Density-matrix conditions for a seven-site cluster with 12 bonds in the Hubbard model

The seven sites have one orbital each, and the 12 bonds are 1–2–3–4, 5–6–7, 1–4, 1–5, 2–5, 2–6, 2–7, 3–5 and 3–6. The Hamiltonian is H = −Σ tᵢⱼhᵢⱼ + U Σ nᵢ↑nᵢ↓, where hᵢⱼ = Σσ (c†ᵢσ cⱼσ + h.c.) hops along a bond. The hopping tᵢⱼ is 0.5 on 1–2, and 1 on the other bonds, with U = 4.

We bound E₀, the lowest energy of this finite lattice model with six electrons and any spin, by minimizing ⟨H⟩ under conditions that every two-electron density matrix obeys. The dual solutions are verified in interval arithmetic.

Bounds are rounded outwards (lower ones down, upper ones up). Gaps, gains and their percentages come from the printed numbers.

The one-electron levels are −3.592, −1.163, −0.049, 0, 1.032, 1.700 and 2.071, so six free electrons close a shell below a gap of 0.049. The best determinant found, which breaks spin symmetry with |n↑ − n↓| up to 0.79, gives E₀ ≤ −5.548 and a Lanczos vector of spin 0 over 1225 determinants gives E₀ ≤ −6.303, a correlation energy of 0.755.

Averaged over spin rotations, the one- and two-electron density matrices have 665 distinct entries, which fix ⟨H⟩ and are tied by ⟨Σnᵢ⟩ = 6 and ⟨c†c(Σnᵢ − 6)⟩ = 0. Condition D asks for ⟨A†A⟩ ≥ 0 for every combination A of products cc, which gives blocks of 28 singlet and 21 triplet pairs. Alone, it lets all 15 electron pairs take the ground state of two electrons with the one-body terms divided by 5. That energy is at least −1.2177 for a singlet and −0.9509 for a triplet, so E₀ ≥ 15×(−1.2177) = −18.2655. This puts 5.46 electrons in one orbital.

Q does the same for c†c†, and G for c†c less a constant, with 49 charge and 49 spin operators. T1 and T2 ask for ⟨A†A + AA†⟩ ≥ 0 with A made of ccc or of c†cc, in which three-electron terms cancel; T2 has 343 spin-½ and 147 spin-3/2 operators.

conditions | largest block | seconds | E₀ ≥ | gap/correlation energy
DQ | 28 | 0.3 | −7.621 | 175%
DG | 49 | 0.5 | −6.796 | 65%
DQG | 49 | 0.6 | −6.749 | 59%
DQG + T1 | 112 | 1.3 | −6.542 | 32%
DQG + T2 terms within a bond | 79 | 0.8 | −6.747 | 59%
DQG + T2 terms on any two sites | 133 | 1.1 | −6.697 | 52%
DQG + T1 + T2 | 343 | 15 | −6.432 | 17%

The optima found violate the missing conditions by these lowest eigenvalues, for A with a unit vector of coefficients over distinct products of spin orbitals.

optimum | Q (singlet, triplet) | G (charge, spin) | T1 (spin ½, 3/2) | T2 (spin ½, 3/2)
D | −1.8, −1.8 | −1.4, −11 | −1.9, −1.9 | −11, −11
DQ | imposed | −0.29, −0.24 | −0.11, −0.061 | −0.33, −0.30
DG | −0.060, ≥ 0 | imposed | −0.084, −0.027 | −0.11, −0.043
DQG | imposed | imposed | −0.046, −0.021 | −0.066, −0.041
DQG + T1 | imposed | imposed | imposed | −0.019, −0.022

A most violated T2 operator at the DQG optimum has 3%, 57% and 40% of its weight on one, two and three sites. Of the 0.317 that T1 and T2 gain together, T1 alone brings 65% and T2 within bonds 1%. Taking one block out of DQG lowers its unrounded bound by 0.300 for D's singlets, 0.289 for G's spin block, 0.075 for G's charge block, 0.046 for Q's singlets and 0.013 for D's triplets, and by under 0.001 for Q's triplets. Some of the uncertified optimal moments compare with the trial state's as follows.

moment | DQ | DQG | all five | trial state
⟨n₁⟩ | 0.937 | 0.939 | 0.957 | 0.966
⟨n₂⟩ | 0.729 | 0.711 | 0.684 | 0.664
⟨n₃⟩ | 0.877 | 0.895 | 0.913 | 0.936
⟨n₄⟩ | 0.943 | 0.956 | 0.982 | 1.004
⟨n₅⟩ | 0.853 | 0.862 | 0.869 | 0.882
⟨n₁↑n₁↓⟩ | 0.042 | 0.062 | 0.070 | 0.066
⟨n₂↑n₂↓⟩ | 0.011 | 0.036 | 0.047 | 0.054
⟨n₃↑n₃↓⟩ | 0.026 | 0.052 | 0.069 | 0.081
⟨n₄↑n₄↓⟩ | 0.046 | 0.063 | 0.075 | 0.079
⟨n₅↑n₅↓⟩ | 0.022 | 0.047 | 0.063 | 0.072
⟨h₁₂⟩ | 0.313 | 0.326 | 0.316 | 0.307
⟨h₁₄⟩ | 0.981 | 0.822 | 0.813 | 0.752
⟨h₁₅⟩ | 0.789 | 0.821 | 0.796 | 0.764
⟨h₂₃⟩ | 0.333 | 0.372 | 0.371 | 0.320
⟨h₂₅⟩ | 0.679 | 0.727 | 0.675 | 0.595
⟨S₁·S₂⟩ | −0.024 | 0.001 | 0.004 | 0.012
⟨S₁·S₄⟩ | −0.378 | −0.242 | −0.292 | −0.362
⟨S₁·S₅⟩ | −0.232 | −0.226 | −0.261 | −0.332
⟨S₂·S₃⟩ | −0.021 | −0.012 | −0.010 | 0.003
natural occupation 2 | 1.878 | 1.763 | 1.763 | 1.791
natural occupation 3 | 0.996 | 1.039 | 1.019 | 1.022
natural occupation 4 | 0.889 | 0.896 | 0.930 | 0.972
natural occupation 5 | 0.122 | 0.156 | 0.168 | 0.163

As U varies, the first three rungs give these lower bounds.

U | best determinant | trial spin | E₀ ≤ | DQ | DG | DQG | last gap/correlation energy
−4 | −16.599 | 0 | −17.344 | −61.171 | −17.639 | −17.603 | 35%
1 | −8.412 | 1 | −8.476 | −8.704 | −8.544 | −8.529 | 83%
2 | −7.307 | 1 | −7.555 | −8.191 | −7.777 | −7.747 | 77%
4 | −5.548 | 0 | −6.303 | −7.621 | −6.796 | −6.749 | 59%
8 | −3.807 | 0 | −4.965 | −7.153 | −5.951 | −5.888 | 80%
16 | −2.864 | 0 | −3.919 | −6.848 | −5.443 | −5.343 | 135%